The Neumann gap of a polyomino of 24 squares

· · · A · · · ·
· · · B · C · D
· E F G H I J K
L M N O P Q · ·
R S T · U V · ·
· W X · · · · ·

With ∂ψ/∂n = 0 on the boundary of these 24 unit squares, the continuum −∇² has λ₁ = 0. Bound λ₂. Where is its eigenfunction steepest?

Bounds are rounded outwards (lower ones down, upper ones up). Widths come from the printed bounds.

Let m be the mean of ψ on a square. Over adjacent pairs, Σ(m − m′)² ≤ ∫|∇ψ|², and the variance within the squares is at most ∫|∇ψ|²/π². Adding the variances between and within them gives 1/λ₂ ≤ 1/a + 1/π², where a is the gap of the squares' graph Laplacian.

Dropping EM, FN, HP, IQ, RS, ST, UV and WX leaves a tree. Join every pair of squares by its path. By Cauchy–Schwarz, 24/a is at most the largest total length of the paths through one link.

link | smaller side | sizes | each side's summed distances to it | total length
GO | ABCDEFGHIJK | 11, 13 | 24, 30 | 11×13 + 13×24 + 11×30 = 785
NO | LMNRSTWX | 8, 16 | 14, 43 | 8×16 + 16×14 + 8×43 = 696
GH | CDHIJK | 6, 18 | 12, 49 | 6×18 + 18×12 + 6×49 = 618
HI | CDIJK | 5, 19 | 7, 67 | 5×19 + 19×7 + 5×67 = 563
MN | LMRSW | 5, 19 | 6, 62 | 5×19 + 19×6 + 5×62 = 519
OP | PQUV | 4, 20 | 4, 57 | 4×20 + 20×4 + 4×57 = 388
IJ | DJK | 3, 21 | 3, 87 | 3×21 + 21×3 + 3×87 = 387
JK | DK | 2, 22 | 1, 108 | 2×22 + 22×1 + 2×108 = 282
LM | LR | 2, 22 | 1, 84 | 2×22 + 22×1 + 2×84 = 234
MS | SW | 2, 22 | 1, 84 | 2×22 + 22×1 + 2×84 = 234
PQ | QV | 2, 22 | 1, 78 | 2×22 + 22×1 + 2×78 = 222
NT | TX | 2, 22 | 1, 70 | 2×22 + 22×1 + 2×70 = 206
BG | AB | 2, 22 | 1, 64 | 2×22 + 22×1 + 2×64 = 194
FG | EF | 2, 22 | 1, 64 | 2×22 + 22×1 + 2×64 = 194
DK | D | 1, 23 | 0, 130 | 23 + 130 = 153
LR | R | 1, 23 | 0, 106 | 23 + 106 = 129
SW | W | 1, 23 | 0, 106 | 23 + 106 = 129
QV | V | 1, 23 | 0, 100 | 23 + 100 = 123
CI | C | 1, 23 | 0, 92 | 23 + 92 = 115
TX | X | 1, 23 | 0, 92 | 23 + 92 = 115
AB | A | 1, 23 | 0, 86 | 23 + 86 = 109
EF | E | 1, 23 | 0, 86 | 23 + 86 = 109
PU | U | 1, 23 | 0, 80 | 23 + 80 = 103

So a ≥ 24/785 and λ₂ ≥ 0.0304. The full Laplacian has the diagonal (1, 2, 1, 1, 2, 3, 4, 3, 4, 2, 2, 2, 4, 4, 3, 4, 3, 2, 4, 3, 2, 2, 2, 2). With 0.101 taken off it, the pivots are 0.899, 0.787, 0.899, 0.899, 1.90, 2.37, 2.21, 2.45, 2.38, 1.48, 0.110, 1.90, 2.70, 2.77, 1.70, 2.19, 0.139, 1.05, 0.204, −56.6, 3.52, 3.47, 1.28, 0.0098. Only T's is negative, so a > 0.101 and λ₂ ≥ 0.0999. From above, try a bilinear ψ with these corner values:

  ·   ·   ·  −1  −1   ·   ·   ·   ·
  ·   ·   ·  −1  −1  13  12  23  23
  · −10  −8  −3   1  10  14  20  22
−14 −12  −9  −4   2   8  13  19  22
−14 −13 −11  −7   3   7   9   ·   ·
−14 −14 −13 −13   7   7   8   ·   ·
  · −14 −14 −14   ·   ·   ·   ·   ·

Summed from A to X, ∫|∇ψ|² = (0 + 40 + 40 + 34 + 52 + 156 + 154 + 348 + 136 + 222 + 40 + 16 + 52 + 160 + 406 + 154 + 120 + 4 + 28 + 136 + 64 + 16 + 4 + 6)/6 = 398, ∫ψ² = (36 + 52 + 5416 + 17440 + 3448 + 1374 + 112 + 1164 + 4624 + 9912 + 15520 + 6328 + 4582 + 2242 + 280 + 976 + 3138 + 6808 + 5866 + 4420 + 1324 + 2170 + 6808 + 6564)/36 = 9217/3 and ∫ψ = −5/4. Without its mean, ψ gives λ₂ ≤ 0.130. On triangles of diameter h, Crouzeix–Raviart elements with Liu's correction, and conforming linear ones, give these lower and upper bounds:

h | edges | lower | upper | width/upper | time
1 | 161 | 0.106 | 0.131 | 19% | 8 ms
1/2 | 610 | 0.1131 | 0.1230 | 8.0% | 20 ms
1/4 | 2372 | 0.1160 | 0.1199 | 3.3% | 40 ms
1/8 | 9352 | 0.1171 | 0.1188 | 1.4% | 0.3 s (also bounding λ₃ to λ₆)

As the last mesh also gives λ₃ ≥ 0.282, the level is simple. An accurate trial state spends these percentages of its kinetic energy in each square, uncertified:

 ·  ·  · <1  ·  ·  ·  ·
 ·  ·  ·  1  ·  1  ·  1
 ·  2  6  8 12  9 11  2
 1  3  9 15  7  4  ·  ·
<1  1  5  ·  2 <1  ·  ·
 · <1 <1  ·  ·  ·  ·  ·

H, J and O take 38% of it, on 13% of the area.